A ground-state bootstrap for a spin-½ chain with XYY, XZX and XX terms

Each site n ∈ ℤ has a spin ½, with Pauli matrices Xₙ, Yₙ, Zₙ, and

H = Σₙ [−XₙYₙ₊₁Yₙ₊₂ + XₙZₙ₊₁Xₙ₊₂ + 0.5 XₙXₙ₊₁].

Without a trial state, bound ⟨XₙZₙ₊₁Xₙ₊₂⟩ and the energy per site, e, in every translation-invariant ground state.

Bounds are rounded outwards (lower ones down, upper ones up). Widths and percentages come from the printed bounds.

A ground state is stationary and no local operator A can lower its energy, so ⟨[H, A]⟩ = 0 and ⟨A†[H, A]⟩ ≥ 0. Here

[H, Xₙ] = 2i(Xₙ₋₂Yₙ₋₁Zₙ + Xₙ₋₁YₙXₙ₊₁ + Xₙ₋₁ZₙYₙ₊₁),
[H, Yₙ] = 2i(0.5Xₙ₋₁Zₙ + 0.5ZₙXₙ₊₁ + Xₙ₋₂Zₙ₋₁Zₙ − Xₙ₋₁XₙXₙ₊₁ − ZₙYₙ₊₁Yₙ₊₂ + ZₙZₙ₊₁Xₙ₊₂),
[H, Zₙ] = 2i(−0.5Xₙ₋₁Yₙ − 0.5YₙXₙ₊₁ − Xₙ₋₂Yₙ₋₁Xₙ − Xₙ₋₂Zₙ₋₁Yₙ − Xₙ₋₁XₙYₙ₊₁ + YₙYₙ₊₁Yₙ₊₂ − YₙZₙ₊₁Xₙ₊₂).

A semidefinite program over locally translation-invariant density matrices on four spins gives only ⟨XₙZₙ₊₁Xₙ₊₂⟩ ≥ −1. Each line adds one equation, or the real part of one inequality, rescaled and with its strings translated to the origin. It was picked for its gain and brevity, from up to 12 violated ones tried at that step. Its value at the previous optimum and the program's new bound follow. Any last steps that gained almost nothing are left out.
- A = Y₁X₂: ⟨Z₁ − 2X₁X₂ + 2X₁Z₃ + X₁Z₂X₃ + 2X₁Z₂Z₃X₄⟩ = 0 (was −1.00), and now ⟨XₙZₙ₊₁Xₙ₊₂⟩ ≥ −0.960.
- A = Z₁Y₂: ⟨2X₁X₂ − 2X₁Z₃ − 2Y₁Y₃ + X₁Y₂Y₃ − Z₁Z₂X₃ + 2X₁Y₂X₃Y₄ + 2X₁Z₂Y₃Y₄ + 2Z₁Z₂Y₃Y₄ − 2Z₁Z₂Z₃X₄⟩ = 0 (was −0.76), and now ⟨XₙZₙ₊₁Xₙ₊₂⟩ ≥ −0.951.

Starting afresh from ⟨XₙZₙ₊₁Xₙ₊₂⟩ ≤ 1:
- A = Y₁: ⟨X₁X₂ − X₁Y₂Y₃ + 3X₁Z₂X₃⟩ ≤ 0 (was 3.00), and now ⟨XₙZₙ₊₁Xₙ₊₂⟩ ≤ 0.388.
- A = Y₁X₂: ⟨Z₁ − 2X₁X₂ + 2X₁Z₃ + X₁Z₂X₃ + 2X₁Z₂Z₃X₄⟩ = 0 (was 2.07), and now ⟨XₙZₙ₊₁Xₙ₊₂⟩ ≤ 0.316.
- A = 2Y₂ + iX₁X₂: ⟨2X₁ + 2X₁X₂ − X₁Y₂Y₃ + 7X₁Z₂X₃⟩ ≤ 0 (was 0.83), and now ⟨XₙZₙ₊₁Xₙ₊₂⟩ ≤ 0.247.
- A = X₁ + 2iY₂ − 2iY₁Z₂: ⟨3Z₁ + 2X₁X₂ − 2X₁Z₂ − 4X₁Z₃ + 4X₁X₂X₃ − 14X₁Y₂Y₃ + 24X₁Z₂X₃ − 2X₁Y₂Z₃Y₄ − 2X₁Z₂Y₃Y₄ − 2X₁Z₂Z₃X₄⟩ ≤ 0 (was 2.49), and now ⟨XₙZₙ₊₁Xₙ₊₂⟩ ≤ 0.237.

Starting afresh from e ≤ 1.468:
- A = Y₂ − 2X₁Y₂: ⟨2X₁ − 5X₁X₂ + 4Z₁X₂ + 2X₁X₂X₃ + 13X₁Y₂Y₃ − 11X₁Z₂X₃ − 4X₁X₂Y₃Y₄ + 4X₁X₂Z₃X₄⟩ ≥ 0 (was −24.14), and now e ≤ 0.636.
- A = Y₂ + X₁Y₂: ⟨X₁ + 2X₁X₂ + 2Z₁X₂ + X₁X₂X₃ − 4X₁Y₂Y₃ + 5X₁Z₂X₃ − 2X₁X₂Y₃Y₄ + 2X₁X₂Z₃X₄⟩ ≤ 0 (was 6.23), and now e ≤ 0.068.
- A = Y₁ − 3iZ₁X₂: ⟨10X₁X₂ + 3X₁X₃ − 10X₁Y₂Y₃ + 12X₁Z₂X₃ + 6X₁Z₂X₄⟩ ≤ −3 (was 7.06), and now e ≤ 0.028.

The state may be averaged over complex conjugation and over the Pauli strings that commute with H, which settles many equations. With the remaining ones that fit the window (for single strings A within it), and the inequalities of all A on k adjacent spins, the bounds are as follows. Widths are those of e, relative to the estimate |e| ≈ 1.30255 from the trial state below.

spins | k | equations | ⟨XₙZₙ₊₁Xₙ₊₂⟩ | e | width / |e| | time
3 | 1 | 1 | −1 to 0.397 | −1.471 to 0.037 | 116% | 0.07 s
4 | 2 | 5 | −0.947 to 0.174 | −1.325 to −0.171 | 89% | 0.1 s
5 | 3 | 22 | −0.854 to −0.289 | −1.30548 to −0.866 | 34% | 1 s
6 | 3 | 92 | −0.850 to −0.371 | −1.305 to −0.927 | 29% | 25 s

A matrix-product state of bond dimension 32 has ⟨XₙZₙ₊₁Xₙ₊₂⟩ = −0.8481 and proves e ≤ −1.30255. On five spins:

conditions | ⟨XₙZₙ₊₁Xₙ₊₂⟩
equations only | −0.855 to 0.808
equations, k = 1 | −0.855 to 0.268
equations, k = 2 | −0.855 to 0.145
equations, k = 3 | −0.854 to −0.289
e ≤ −1.30255 only | −0.876 to −0.802
equations, k = 3, e ≤ −1.30255 | −0.851 to −0.830

The interval from commutators, of width 0.565, is 7.6 times wider than the one from the trial energy, of width 0.074. On five spins positivity alone gives e ≥ −1.30609, and commutators raise that to −1.30548, closing about 17% of its gap to −1.30255. Without a trial state, the best bounds are −0.850 ≤ ⟨XₙZₙ₊₁Xₙ₊₂⟩ ≤ −0.371 and −1.305 ≤ e ≤ −0.927. They come from the first table's row for six spins. The programs' certificates are not printed.